The order of levels in a Coulomb potential with a 1/r³ core in three dimensions

(a) A particle in three dimensions has H = −∇² + V with V = 1/(2r³) − 12/r (ħ²/2m = 1). Let E(n, ℓ) be the level with n radial nodes and angular momentum ℓ ≥ 0. Place E(1, 0) among the nodeless levels E(0, ℓ).
(b) As in (a), with V = 1/(2r³) − 20/r.

Bounds are rounded outwards (lower ones down, upper ones up). Percentages come from the rounded numbers as printed.

(a) Sector ℓ = 0. Here ∇²ψ = ψ″ + 2ψ′/r, with weight r². The Kratzer potential V₀ = 2/r² − 14/r has levels eₙ = −49/(n + 2)². Since
  r³(V − V₀) = 2r² − 2r + 1/2 = 2(r − 1/2)² ≥ 0
min–max gives E(1, 0) ≥ −49/9.

Take φ = r^(3/2) e^(−5r/2) and the orthogonal χ = (r − 6/5)φ. Matrix elements are taken as (g, Hh) = ∫(g′h′ + Vgh). Averaging over the normalized φ², ⟨rⁿ⁺¹⟩/⟨rⁿ⟩ = (n + 6)/5, so ⟨1/r³⟩ = 25/12, ⟨1/r²⟩ = 5/4, ⟨1/r⟩ = 1, ⟨r⟩ = 6/5 and ⟨r²⟩ = 42/25. Then
  (φ, Hφ) = ⟨25/4 − 39/(2r) + 9/(4r²) + 1/(2r³)⟩ = 25/4 − 39/2 + 45/16 + 25/24 = −451/48
  (φ, Hχ) = ⟨25r/4 − 59/2 + 543/(20r) − 11/(5r²) − 3/(5r³)⟩ = 15/2 − 59/2 + 543/20 − 11/4 − 5/4 = 23/20
  (χ, Hχ) = ⟨25r²/4 − 79r/2 + 1361/20 − 1829/(50r) + 51/(25r²) + 18/(25r³)⟩ = 21/2 − 237/5 + 1361/20 − 1829/50 + 51/20 + 3/2 = −69/50
  ‖χ‖² = ⟨r² − 12r/5 + 36/25⟩ = 42/25 − 72/25 + 36/25 = 6/25
The Ritz values solve (E + 451/48)(E + 23/4) = 529/96, so E(0, 0) ≤ −727/96 − √((175/96)² + 529/96) < −10.54 and E(1, 0) ≤ −727/96 + √((175/96)² + 529/96) < −4.60.

Sector ℓ = 1, where ψ = rf(r) times a harmonic and the weight is r⁴. Take f = φ = r e^(−3r), so that f′/φ = 1/r − 3. Averaging over the normalized φ², ⟨rⁿ⁺¹⟩/⟨rⁿ⟩ = (n + 7)/6, so ⟨1/r³⟩ = 9/5, ⟨1/r²⟩ = 6/5 and ⟨1/r⟩ = 1. Then
  kinetic = ⟨9 − 6/r + 1/r²⟩ = 9 − 6 + 6/5 = 21/5
  potential = ⟨−12/r + 1/(2r³)⟩ = −12 + 9/10 = −111/10
and E(0, 1) ≤ 21/5 − 111/10 = −69/10 = −6.9.

Sector ℓ = 2, where ψ = r²f(r) times a harmonic and the weight is r⁶. Here H ≥ inf U with U = V + div W − W² and div W = W′ + 6W/r. For W = 11/6,
  div W = 11/r and W² = 121/36
  U = −121/36 − 1/r + 1/(2r³)
  r³(U + 47/12) = 5r³/9 − r² + 1/2 = (r − 6/5)²(5r/9 + 1/3) + 1/50 ≥ 0
so E(0, 2) ≥ −47/12 > −3.92.

So E(0, 1) < E(1, 0) < E(0, 2), with −5.45 ≤ E(1, 0) ≤ −4.60, a width of 13% of its numerical height above E(0, 0). Numerically (uncertified), E(1, 0) ≈ −4.637, E(0, 0) ≈ −11.041, E(0, 1) ≈ −6.951 and E(0, 2) ≈ −3.774.

(b) Sector ℓ = 0. Here ∇²ψ = ψ″ + 2ψ′/r, with weight r². The Kratzer potential V₀ = 2/r² − 22/r has levels eₙ = −121/(n + 2)². Since
  r³(V − V₀) = 2r² − 2r + 1/2 = 2(r − 1/2)² ≥ 0
min–max gives E(1, 0) ≥ −121/9.

Take φ = r^(3/2) e^(−7r/2) and the orthogonal χ = (r − 6/7)φ. Averaging over the normalized φ², ⟨rⁿ⁺¹⟩/⟨rⁿ⟩ = (n + 6)/7, so ⟨1/r³⟩ = 343/60, ⟨1/r²⟩ = 49/20, ⟨1/r⟩ = 7/5, ⟨r⟩ = 6/7 and ⟨r²⟩ = 6/7. Then
  (φ, Hφ) = ⟨49/4 − 61/(2r) + 9/(4r²) + 1/(2r³)⟩ = 49/4 − 427/10 + 441/80 + 343/120 = −5299/240
  (φ, Hχ) = ⟨49r/4 − 89/2 + 837/(28r) − 10/(7r²) − 3/(7r³)⟩ = 21/2 − 89/2 + 837/20 − 7/2 − 49/20 = 19/10
  (χ, Hχ) = ⟨49r²/4 − 117r/2 + 2059/28 − 2777/(98r) + 39/(49r²) + 18/(49r³)⟩ = 21/2 − 351/7 + 2059/28 − 2777/70 + 39/20 + 21/10 = −121/70
  ‖χ‖² = ⟨r² − 12r/7 + 36/49⟩ = 6/7 − 72/49 + 36/49 = 6/49
The Ritz values solve (E + 5299/240)(E + 847/60) = 17689/600, so E(0, 0) ≤ −8687/480 − √((637/160)² + 17689/600) < −24.83 and E(1, 0) ≤ −8687/480 + √((637/160)² + 17689/600) < −11.36.

Sector ℓ = 1, where ψ = rf(r) times a harmonic and the weight is r⁴. Take f = φ = r e^(−5r), so that f′/φ = 1/r − 5. Averaging over the normalized φ², ⟨rⁿ⁺¹⟩/⟨rⁿ⟩ = (n + 7)/10, so ⟨1/r³⟩ = 25/3, ⟨1/r²⟩ = 10/3 and ⟨1/r⟩ = 5/3. Then
  kinetic = ⟨25 − 10/r + 1/r²⟩ = 25 − 50/3 + 10/3 = 35/3
  potential = ⟨−20/r + 1/(2r³)⟩ = −100/3 + 25/6 = −175/6
and E(0, 1) ≤ 35/3 − 175/6 = −35/2 = −17.5.

Sector ℓ = 2, where ψ = r²f(r) times a harmonic and the weight is r⁶. Here H ≥ inf U with U = V + div W − W² and div W = W′ + 6W/r. For W = 3,
  div W = 18/r and W² = 9
  U = −9 − 2/r + 1/(2r³)
  r³(U + 53/5) = 8r³/5 − 2r² + 1/2 = (r − 5/6)²(8r/5 + 2/3) + 1/27 ≥ 0
so E(0, 2) ≥ −53/5 = −10.6.

So E(0, 1) < E(1, 0) < E(0, 2), with −13.45 ≤ E(1, 0) ≤ −11.36, a width of 15% of its numerical height above E(0, 0). Numerically (uncertified), E(1, 0) ≈ −11.530, E(0, 0) ≈ −25.832, E(0, 1) ≈ −17.590 and E(0, 2) ≈ −10.150.